A colour centre with 5 nuclei, in a field

An electron spin 1/2 has H = 40 Sᶻ + Σ A S·I (model values, MHz) with 1 × ¹⁵N (I = 1/2, A = 30), 1 × ¹³C (I = 1/2, A = 24) and 3 × ¹³C (I = 1/2, A = 10). Bound the lowest energy E at M = Sᶻ + Σ Iᶻ = −1, 0 and 1.

Bounds are rounded outwards (lower ones down, upper ones up), and the pieces' minima and the coefficients in Hψ/ψ are rounded down. Gains and percentages come from the printed bounds.

A star of bonds has no sign problem, so by Perron–Frobenius each group's total spin K is maximal in the lowest state, K = (1/2, 1/2, 3/2). Give each a piece A S·K + βSᶻ − μm, with m = Sᶻ + Kᶻ. These sum to H − μM if Σβ = 40 + 2μ, and then E ≥ μM + the sum of their minima. Their lower Breit–Rabi levels are −A/4 − μm − ½√(A²(K+½)² + 2Aβm + β²), or AK/2 ± β/2 − μm in the stretched states m = ±(K+½). With μ = 0, β = (21, 17, 2) gives E ≥ −25.810 − 20.706 − 13.036 = −59.552 at every M.

Barta's bound is E ≥ min Hψ/ψ for any ψ > 0, with the off-diagonal elements made negative. View a group as 2K qubits with n up, and take ψ = Π zⁿ. To the diagonal energy, flip-flops add −Σ|A|z(2K − n)/2 with the electron up, and −Σ|A|n/(2z) with it down.

M = −1. The basis state Sᶻ = −1/2, Kᶻ = (1/2, 1/2, −3/2) gives E ≤ −(40 + 30×1/2 + 24×1/2 − 10×3/2)/2 = −26. With μ = −14 the minima are:
  A = 30, β = 2, at m = 0: −7.5 − ½√(30² + 2²) ≥ −22.534
  A = 24, β = 1, at m = 0: −6 − ½√(24² + 1²) ≥ −18.011
  A = 10, β = 9, at m = −1: −2.5 − 14 − ½√(20² − 180 + 9²) ≥ −25.175
So E ≥ −22.534 − 18.011 − 25.175 + 14 = −51.72. With z = (1.6, 1.6, 0.34), Hψ/ψ is at least:
  electron up, Σn = 1: −49.3 + 39n₁ + 31.2n₂ + 6.7n₃, least at (0, 0, 1): −42.6
  electron down, Σn = 2: 1 − 24.375n₁ − 19.5n₂ − 19.706n₃, least at (1, 0, 1): −43.081
So E ≥ −43.081 by Barta. Diagonalizing 7 states certifies [−35.6341, −35.6340], with ⟨Kᶻ⟩ ≈ (0.27, 0.26, −1.24).

M = 0. The basis state Sᶻ = −1/2, Kᶻ = (1/2, 1/2, −1/2) gives E ≤ −(40 + 30×1/2 + 24×1/2 − 10×1/2)/2 = −31. With μ = −3 the minima are:
  A = 30, β = 12, at m = 0: −7.5 − ½√(30² + 12²) ≥ −23.656
  A = 24, β = 10, at m = 0: −6 − ½√(24² + 10²) ≥ −19.000
  A = 10, β = 12, at m = −1: −2.5 − 3 − ½√(20² − 240 + 12²) ≥ −14.218
So E ≥ −23.656 − 19.000 − 14.218 = −56.874. With z = (1.8, 1.8, 1.8), Hψ/ψ is at least:
  electron up, Σn = 2: −76.6 + 42n₁ + 33.6n₂ + 14n₃, least at (0, 0, 2): −48.6
  electron down, Σn = 3: 1 − 23.334n₁ − 18.667n₂ − 7.778n₃, least at (1, 1, 1): −48.779
So E ≥ −48.779 by Barta. Diagonalizing 8 states certifies [−40.020, −40.019], with ⟨Kᶻ⟩ ≈ (0.35, 0.35, −0.35).

M = 1. The basis state Sᶻ = −1/2, Kᶻ = (1/2, 1/2, 1/2) gives E ≤ −(40 + 30×1/2 + 24×1/2 + 10×1/2)/2 = −36. With μ = −1.4 the minima are:
  A = 30, β = 17, at m = 0: −7.5 − ½√(30² + 17²) ≥ −24.741
  A = 24, β = 14, at m = 0: −6 − ½√(24² + 14²) ≥ −19.893
  A = 10, β = 6.2, at m = 0: −2.5 − ½√(20² + 6.2²) ≥ −12.970
So E ≥ −24.741 − 19.893 − 12.970 − 1.4 = −59.004. With z = (2.2, 2.5, 7.3), Hψ/ψ is at least:
  electron up, Σn = 3: −173.5 + 48n₁ + 42n₂ + 41.5n₃, least at (0, 0, 3): −49
  electron down, Σn = 4: 1 − 21.819n₁ − 16.8n₂ − 5.685n₃, least at (1, 1, 2): −48.989
So E ≥ −49 by Barta. Diagonalizing 7 states certifies [−43.6725, −43.6724], with ⟨Kᶻ⟩ ≈ (0.41, 0.42, 0.56).

Each bound's distance from the upper end of E's enclosure, relative to that end's gain below the basis state. The last two bounds optimize a log ψ that is quadratic in the n's:
M | gain | pieces | Barta | quadratic, lower | quadratic, upper
−1 | 9.634 | 167% | 77% | −35.6341 (<0.01%) | −35.6340 (<0.01%)
0 | 9.019 | 187% | 97.1% | −40.77 (8.3%) | −39.999 (0.22%)
1 | 7.6724 | 200% | 69% | −43.6725 (<0.01%) | −43.6724 (<0.01%)